Effective mass along ∇y from the ground state's density, in a monoclinic lattice with space group P2₁/m

In the infinite continuum, H = −∇² + (∇²√ρ)/√ρ has ground state √ρ, where

ρ = 1 + 0.4 C₁ − 0.4 C₂ − 0.25 C₃
C₁ = cos x
C₂ = cos z
C₃ = sin x sin y

The coordinates are the phases of the reciprocal basis vectors, in which ∇² = ∂x² + 0.5∂x∂z + 1.25∂y² + 1.5∂z². For small k along ∇y the lowest band is φ|k|². Bound φ = m/m*, which is also a mean-field condensate's superfluid fraction at this density.

Bounds are rounded outwards (lower ones down, upper ones up). Percentages come from the printed numbers.

For periodic u, the state √ρ exp(iκ(y + u)) has energy κ²J, where J = ⟨ρ|∇(y + u)|²⟩ is a mean over the cell. The best u is exact to order κ², so φ = min J/1.25. Subdividing the cell proves 0.12 ≤ ρ ≤ 1.88, so φ ≥ 0.12. By Cauchy–Schwarz, any conserved current also gives a lower bound. A uniform one gives φ ≥ 1/⟨1/ρ⟩ ≥ 0.75, and straight streamlines (Leggett) the mean of each line's harmonic mean, φ ≥ 0.98. At fixed y, ρ averages to 1, so no u(y) improves on φ ≤ 1.

Any u has a residual r = ∇·ρ∇(y + u), and correcting it would lower J by exactly ⟨r (−∇·ρ∇)⁻¹ r⟩. Replacing ρ there by its extremes puts the minimum between J − R/0.12 and J − R/1.88, where R = ⟨r (−∇²)⁻¹ r⟩. These six waves are needed, with −∇²f = tf:

wave | t | mean square
f₁ = sin x cos y | 2.25 | 1/4
f₂ = sin(x − z) cos y | 3.25 | 1/4
f₃ = sin(x + z) cos y | 4.25 | 1/4
f₄ = sin 2y | 5 | 1/2
f₅ = sin 2x cos y | 5.25 | 1/4
f₆ = cos 2x sin 2y | 9 | 1/4

∇y·∇C₁ = 0, ∇y·∇C₂ = 0 and ∇y·∇C₃ = 1.25 f₁. So u = 0 has r = −0.3125 f₁ and R = 0.3125²×(1/4)/2.25 ≈ 0.01085, giving 0.9276 ≤ φ ≤ 0.9954, which gains nothing from below. Next vary u in f₁.

−∇·(C₁∇f₁) = (13/8) f₅
−∇·(C₂∇f₁) = f₂ + (5/4) f₃
−∇·(C₃∇f₁) = (5/8) f₄ − (9/8) f₆

With coefficient c₁, J = 1.25 + 0.15625 c₁ + 0.5625 c₁². Near its minimum, u = −0.14 f₁ has J ≈ 1.23915 and
r = 0.0025 f₁ − 0.056 f₂ − 0.07 f₃ − 0.021875 f₄ + 0.091 f₅ + 0.039375 f₆.
Then R ≈ 0.00102 (its largest parts being 39% from f₅, 28% from f₃ and 24% from f₂), so 0.9845 ≤ φ ≤ 0.9909. The best u has the symmetry of ∇y·∇ρ, and all such waves up to a cutoff give:

symmetrized waves in u | J/1.25 ≤ | φ ≥ | φ ≤ | width/(1 − φ) | time
1 with t ≤ 2.25 | 0.9914 | 0.9846 | 0.9909 | 64% | 0.7 ms
3 with t ≤ 3.25 | 0.9912 | 0.9857 | 0.9908 | 52% | 0.5 ms
7 with t ≤ 5.75 | 0.9905 | 0.9891 | 0.9904 | 13% | 0.6 ms
17 with t ≤ 9.25 | 0.99030 | 0.98991 | 0.99028 | 3.8% | 0.5 ms
39 with t ≤ 15.75 | 0.990236 | 0.990159 | 0.990231 | 0.74% | 0.9 ms
86 with t ≤ 25.75 | 0.990222 | 0.990210 | 0.990222 | 0.12% | 1 ms
194 with t ≤ 43.25 | 0.99021954 | 0.99021852 | 0.99021948 | 0.0098% | 3 ms
428 with t ≤ 71.75 | 0.99021933 | 0.99021926 | 0.99021933 | 0.00072% | 9 ms

So 1.00987727 ≤ m*/m ≤ 1.00987735. Second order in ρ − 1 gives 1 − 0.01085/1.25, which is provably too high, by about 11% of 1 − φ. Along ∇x, φ lies in [0.89883, 0.89884], so that direction is heavier. Along ∇z, φ lies in [0.90496, 0.90497], so that direction is heavier.

Changing the modulation gives:

ρ | second order | certified φ
1 + 0.2 C₁ − 0.2 C₂ − 0.125 C₃ | 0.99783 | [0.99777, 0.99778]
1 − 0.4 C₂ − 0.25 C₃ | 0.99132 | [0.99075, 0.99076]
1 + 0.4 C₁ − 0.25 C₃ | 0.99132 | [0.99089, 0.99090]
1 + 0.4 C₁ − 0.4 C₂ | 1 | 1